Temple and Lehmann bounds for a Martin-type power law for strangeonium in the s wave

In the continuum in three dimensions, H = −2∇² + V(r), in GeV and GeV⁻¹, for two quarks of mass 0.5, with V(r) = 7r^(1/10) − 8. Bound the lowest level E with ℓ = 0, using N-term polynomials in r times r e^(−0.4r) or in r² times r e^(−0.06r²) as reduced radial functions. Errors are relative to the kinetic energy.

Bounds are rounded outwards (lower ones down, upper ones up), and Temple's parameter ρ is rounded down. Errors and the gap come from the printed numbers.

Temple's bound, E ≥ ⟨H⟩ − σ²/(ρ − ⟨H⟩) with σ² = ⟨H²⟩ − ⟨H⟩², follows from (H − E)(H − ρ) ≥ 0. It needs a ρ above ⟨H⟩ and no higher than the rest of this sector's spectrum. Interval arithmetic shows V ≥ 0.9122 − 0.01065672/sinh²(0.19r) − 1.6802745 sech²(0.19r). That Pöschl–Teller potential, a constant plus 2[α²s(s − 1)/sinh²(αr) − α²b(b + 1) sech²(αr)] with α = 0.19, s = 0.82 and b = 4.35, adds 2[−α²(b − s − 2n)²] to that constant for n nodes. It therefore has its second level at 0.9122 + 2[−(0.19·1.53)²] ≈ 0.7432, so take ρ = 0.74. For reference, node counting gives 0.14915541 < E < 0.14915542, with a kinetic energy near 0.388. The tables give the N-term Ritz upper bound, that state's variance and Temple bound, and Lehmann's lower bound. Brackets give errors from the middle of the node count's interval.

For u = r e^(−0.4r), Hu/u = 1.6/r − 8.32 + 7r^(1/10). ⟨1/r⟩ = 2/5 = 0.4 and ⟨r^(1/10)⟩ ≈ 1.123605, so ⟨H⟩ ≈ 0.185235. The square is 2.56/r² − 26.624/r + 22.4/r^(9/10) + 69.2224 − 116.48r^(1/10) + 49r^(1/5), so ⟨H²⟩ ≈ 0.819200 − 10.649600 + 9.588096 + 69.222400 − 130.877509 + 62.097557 ≈ 0.20014 and σ² ≈ 0.16583. Temple subtracts 0.16583/0.55477 ≈ 0.2989.
With u normalized and ru added, the matrices of 1, H and H² are S ≈ [[1, 3.75], [3.75, 18.75]], H ≈ [[0.185235, 0.877785], [0.877785, 8.19865]] and G ≈ [[0.200144, −0.0321111], [−0.0321111, 6.95912]]. From the unrounded entries, Ritz's equation is λ² − 1.08553λ + 0.159609 ≈ 0. Lehmann's bound, the best Temple bound in the span, is the root below ρ of det(G − ρH − λ(H − ρS)), here λ² − 7.63679λ + 0.906809 ≈ 0.
N | Ritz | its σ² | its Temple bound | Lehmann
1 | 0.186 (9.5%) | 0.166 | −0.114 (68%) | −0.114 (68%)
2 | 0.176 (6.9%) | 0.279 | −0.319 (121%) | 0.120 (7.5%)
3 | 0.162 (3.3%) | 0.0979 | −0.008 (41%) | 0.1397 (2.4%)
4 | 0.1512 (0.53%) | 0.0125 | 0.129 (5.2%) | 0.1459 (0.84%)
6 | 0.149184 (0.0074%) | 0.000476 | 0.14837 (0.20%) | 0.14899 (0.043%)
8 | 0.1491616 (0.0016%) | 0.0000430 | 0.149088 (0.017%) | 0.149093 (0.016%)
At N = 8 (80 ms), the Ritz state's innermost 1% of probability carries 56% of σ², and its outermost 1% carries 16%. The node count's ρ = 0.801 would take Lehmann's bound to 0.149109 (0.012%).

For u = r e^(−0.06r²), Hu/u = −7.28 + 7r^(1/10) − 0.0288r². ⟨r^(1/10)⟩ ≈ 1.1151504 and ⟨r²⟩ = 25/2 = 12.5, so ⟨H⟩ ≈ 0.166053. The square is 52.9984 − 101.92r^(1/10) + 49r^(1/5) + 0.419328r² − 0.4032r^(21/10) + 0.00082944r⁴, so ⟨H²⟩ ≈ 52.9984000 − 113.6561272 + 61.0710001 + 5.2416000 − 5.8077032 + 0.2160000 ≈ 0.0631697 and σ² ≈ 0.035596. Temple subtracts 0.035596/0.57395 ≈ 0.06202.
Adding r²u gives S ≈ [[1, 12.5], [12.5, 260.417]], H ≈ [[0.166053, 2.32818], [2.32818, 128.016]] and G ≈ [[0.0631697, 1.03042], [1.03042, 112.336]]. From the unrounded entries, Ritz's equation is λ² − 1.08532λ + 0.152034 ≈ 0. Lehmann's is λ² − 1.46801λ + 0.141969 ≈ 0.
N | Ritz | its σ² | its Temple bound | Lehmann
1 | 0.167 (4.6%) | 0.0356 | 0.104 (12%) | 0.104 (12%)
2 | 0.1653 (4.2%) | 0.03525 | 0.103 (12%) | 0.104 (12%)
3 | 0.1531 (1.0%) | 0.0170 | 0.124 (6.5%) | 0.129 (5.2%)
4 | 0.1520 (0.73%) | 0.0140 | 0.128 (5.5%) | 0.130 (4.9%)
6 | 0.15012 (0.25%) | 0.00777 | 0.136 (3.4%) | 0.138 (2.9%)
8 | 0.14961 (0.12%) | 0.00503 | 0.1410 (2.1%) | 0.1418 (1.9%)
At N = 8 (90 ms), the Ritz state's innermost 1% of probability carries 52% of σ², and its outermost 1% carries 4%.

With ρ = 0.74, the tables give at best 0.149093 ≤ E ≤ 0.1491616, a gap of 0.018%.